Tangent bounds for a 3D quantum dot with 4 spin-polarized electrons at coupling 4

In the 3D continuum and in oscillator units, 4 spin-polarized electrons have H = Σ (pᵢ² + rᵢ²)/2 + Σ 4/rᵢⱼ, with six pairs. Bound the lowest energy E.

Final and intermediate bounds are rounded outwards (lower ones down, upper ones up), with their coefficients rounded in the safe direction. Gaps come from the printed bounds.

1. No repulsion. The shells hold 1, 3, with three quanta in all, so E ≥ 3 + 6 = 9.

2. One tangent. 1/r is convex in r², so 1/r ≥ 3/(2d) − r²/(2d³) for any d > 0, which leaves a solvable oscillator. The sum of rᵢⱼ² is the particle number times the sum of squared distances from the centre of mass, so only the relative modes soften, to a frequency Ω. Here Ω² = 1 − 16/d³ and the constant is 36/d. Filling shells, the relative modes give at least (15/2)Ω. At and near the optimized d:
d = 2.6: Ω = √(1 − 16/2.6³) ≥ 0.2994 and E ≥ 3/2 + (15/2)·0.2994 + 36/2.6 ≥ 17.591
d = 2.9: Ω = √(1 − 16/2.9³) ≥ 0.5864 and E ≥ 3/2 + (15/2)·0.5864 + 36/2.9 ≥ 18.311
d = 3.6: Ω = √(1 − 16/3.6³) ≥ 0.8105 and E ≥ 3/2 + (15/2)·0.8105 + 36/3.6 ≥ 17.578

3. A determinant. Fill the unit oscillator's orbitals, labelled by Cartesian quanta: (0,0,0) (1,0,0) (0,1,0) (0,0,1) for all spins parallel. The pair distribution follows from the form factors ⟨a|e^(ik·r)|b⟩, quoted without e^(−x/2), where x = k²/2. Each mode contributes the Laguerre polynomial Lₙ(y) on the diagonal, and the squared modulus (m!/n!)y^(n−m)[Lₘ^(n−m)(y)]² between m < n quanta, with y half the square of that component of k. The squared form factors between different orbitals average to x/3 for (0,0,0)(1,0,0), (0,0,0)(0,1,0), (0,0,0)(0,0,1); x²/15 for (1,0,0)(0,1,0), (1,0,0)(0,0,1), (0,1,0)(0,0,1).
Averaged over directions, the square of the diagonal form factors' sum is 16 − 8x + x².
Exchange removes the sum of all squared moduli, 4 + x².
Halving the rest, Σ⟨e^(ik·rᵢⱼ)⟩ = (6 − 4x)e^(−x). By Fourier transformation, xʲe^(−x) adds to ⟨rˢ⟩ the Gaussian's value times (−s/2)(1 − s/2)…(j − 1 − s/2).
In Σ⟨1/rᵢⱼ⟩ the powers of x count as 1, 1/2 times √(2/π), which gives (6 − 2)·√(2/π) ≤ 3.1916.
No particle can lose a quantum, so the centre of mass is in its ground state, and the relative motion has the oscillator energy 3 + 9/2 = 15/2, half of it kinetic.

4. The upper bound. Stretching only the relative coordinates by t gives ⟨H⟩ ≤ 3/2 + 15/(4t²) + 15t²/4 + 12.767/t. At t = 1.35, E ≤ 19.850.

Result: 18.311 ≤ E ≤ 19.850. The gap is 14.2% of the trial energy's rise above step 1, 10.85. The trial state's pairs have an rms distance of 1.35·√(4·(15/2)/6) ≈ 3.02 and a mean 1/r of 0.394, where step 2's tangent at d = 2.9 credits them with 0.330.

The single tangent and the same determinant at other couplings, with gaps relative to the upper bound's rise above 9:
Coupling 0.8: 11.0748 ≤ 3/2 + (15/2)·√(1 − 3.2/2.4³) + 7.2/2.4 ≤ E ≤ 3/2 + (15/4)(1.08² + 1/1.08²) + 2.55328/1.08 ≤ 11.4532, a gap of 15.4%
Coupling 2.4: 14.870 ≤ 3/2 + (15/2)·√(1 − 9.6/2.67³) + 21.6/2.67 ≤ E ≤ 3/2 + (15/4)(1.22² + 1/1.22²) + 7.65984/1.22 ≤ 15.880, a gap of 14.7%
Coupling 6: 22.259 ≤ 3/2 + (15/2)·√(1 − 24/3.17³) + 54/3.17 ≤ E ≤ 3/2 + (15/4)(1.48² + 1/1.48²) + 19.1496/1.48 ≤ 24.365, a gap of 13.7%
Coupling 10: 29.332 ≤ 3/2 + (15/2)·√(1 − 40/3.6³) + 90/3.6 ≤ E ≤ 3/2 + (15/4)(1.7² + 1/1.7²) + 31.916/1.7 ≤ 32.410, a gap of 13.1%
Coupling 20: 44.25 ≤ 3/2 + (15/2)·√(1 − 80/4.4³) + 180/4.4 ≤ E ≤ 3/2 + (15/4)(2.1² + 1/2.1²) + 63.832/2.1 ≤ 49.29, a gap of 12.5%

Second case. 4 spin-polarized electrons have H = Σ (pᵢ² + rᵢ²)/2 + Σ 1/(2rᵢⱼ), with six pairs.

1. No repulsion. As in the last case.

2. One tangent. Here Ω² = 1 − 2/d³ and the constant is 4.5/d. Filling shells, the relative modes give at least (15/2)Ω. At and near the optimized d:
d = 2.1: Ω = √(1 − 2/2.1³) ≥ 0.8854 and E ≥ 3/2 + (15/2)·0.8854 + 4.5/2.1 ≥ 10.283
d = 2.3: Ω = √(1 − 2/2.3³) ≥ 0.9141 and E ≥ 3/2 + (15/2)·0.9141 + 4.5/2.3 ≥ 10.312
d = 2.9: Ω = √(1 − 2/2.9³) ≥ 0.9581 and E ≥ 3/2 + (15/2)·0.9581 + 4.5/2.9 ≥ 10.237

3. A determinant. As in the last case.

4. The upper bound. Stretching only the relative coordinates by t gives ⟨H⟩ ≤ 3/2 + 15/(4t²) + 15t²/4 + 1.5958/t. At t = 1.05, E ≤ 10.556.

Result: 10.312 ≤ E ≤ 10.556. The gap is 15.7% of the trial energy's rise above step 1, 1.556. The trial state's pairs have an rms distance of 1.05·√(4·(15/2)/6) ≈ 2.35 and a mean 1/r of 0.507, where step 2's tangent at d = 2.3 credits them with 0.425.

The single tangent and the same determinant at other couplings, with gaps relative to the upper bound's rise above 9:
Coupling 0.1: 9.26713 ≤ 3/2 + (15/2)·√(1 − 0.4/2.26³) + 0.9/2.26 ≤ E ≤ 3/2 + (15/4)(1.01² + 1/1.01²) + 0.31916/1.01 ≤ 9.31749, a gap of 15.9%
Coupling 0.3: 9.7944 ≤ 3/2 + (15/2)·√(1 − 1.2/2.3³) + 2.7/2.3 ≤ E ≤ 3/2 + (15/4)(1.03² + 1/1.03²) + 0.95748/1.03 ≤ 9.9428, a gap of 15.7%
Coupling 0.75: 10.9489 ≤ 3/2 + (15/2)·√(1 − 3/2.4³) + 6.75/2.4 ≤ E ≤ 3/2 + (15/4)(1.08² + 1/1.08²) + 2.3937/1.08 ≤ 11.3055, a gap of 15.5%
Coupling 1.25: 12.1846 ≤ 3/2 + (15/2)·√(1 − 5/2.5³) + 11.25/2.5 ≤ E ≤ 3/2 + (15/4)(1.12² + 1/1.12²) + 3.9895/1.12 ≤ 12.7556, a gap of 15.2%
Coupling 2.5: 15.093 ≤ 3/2 + (15/2)·√(1 − 10/2.7³) + 22.5/2.7 ≤ E ≤ 3/2 + (15/4)(1.23² + 1/1.23²) + 7.979/1.23 ≤ 16.140, a gap of 14.7%